Onsager's bound for 6 ions in a round harmonic trap

6 classical point ions move in three dimensions: 4 of kind A (charge q = 1, stiffness s = 1) and 2 of kind B (charge q = 2, stiffness s = 6). A pair at distance r has the energy qq′/r, and the trap gives each particle qsρ²/2, where ρ is its distance from the centre. Enclose the lowest energy E₀.

Bounds are rounded outwards (lower ones down, upper ones up). Percentage gaps come from the printed bounds.

Onsager's idea is to smear each charge over a ball of radius a. By Newton's theorem that can only lower the repulsions, and it adds the self-energy 3q²/(5a). The result is a charged fluid, whose energy is convex in its density, so it can't lie below the fluid's equilibrium.

The fluid. A layer that encloses the charge y balances at ρ³ = y/s, and adds (3/2)(sy²)^(1/3) per unit charge, whose integral is 0.9(sy⁵)^(1/3). Stiffer kinds lie inside, with empty gaps between them.
kind | y | ρ | energy
B | 0 to 4 | 0 to 0.874 | 16.484
A | 4 to 8 | 1.587 to 2 | 19.729
The total is 36.213.

Smearing also raises a particle's trap energy by (3/10)qsa². The two costs are least at a³ = q/s, when the ball has the fluid's density, and then total 0.9q²/a. The table uses the unrounded a.
kind | a | cost each | cost in all
A | 1 | 0.9 | 3.600
B | 0.6934 | 5.1921 | 10.384
Subtracting 13.984 gives E₀ ≥ 22.22.

The best of 300 numerical descents gives 22.22 ≤ E₀ ≤ 24.00. Its particles lie at these ρ:
kind | fluid | crystal | 2a | median distance to the nearest particle of any kind
A | 1.59–2.00 | 4 at 1.66 | 2.00 | 1.72
B | 0.00–0.87 | 2 at 0.46 | 1.39 | 0.92

Overlapping balls account for 7.4% of the gap (uncertified, from unrounded values): 1 BB pair within 1.39, the closest at 0.92. The rest is the smeared crystal's energy above the fluid's. Relative to the correlation energy, 12.21, by which the crystal undercuts the 36.213 of the fluid, the gap is 15%. Other shapes, each at its best size, do no better:
smearing | lower bound | gap
hollow spheres | 21.52 | 20%
Gaussian clouds | 21.75 | 18%
balls of one radius, 0.754 | 21.88 | 17%

By the virial theorem the trap holds a third of E₀, so in any ground state its energy is between 7.40 and 8.00.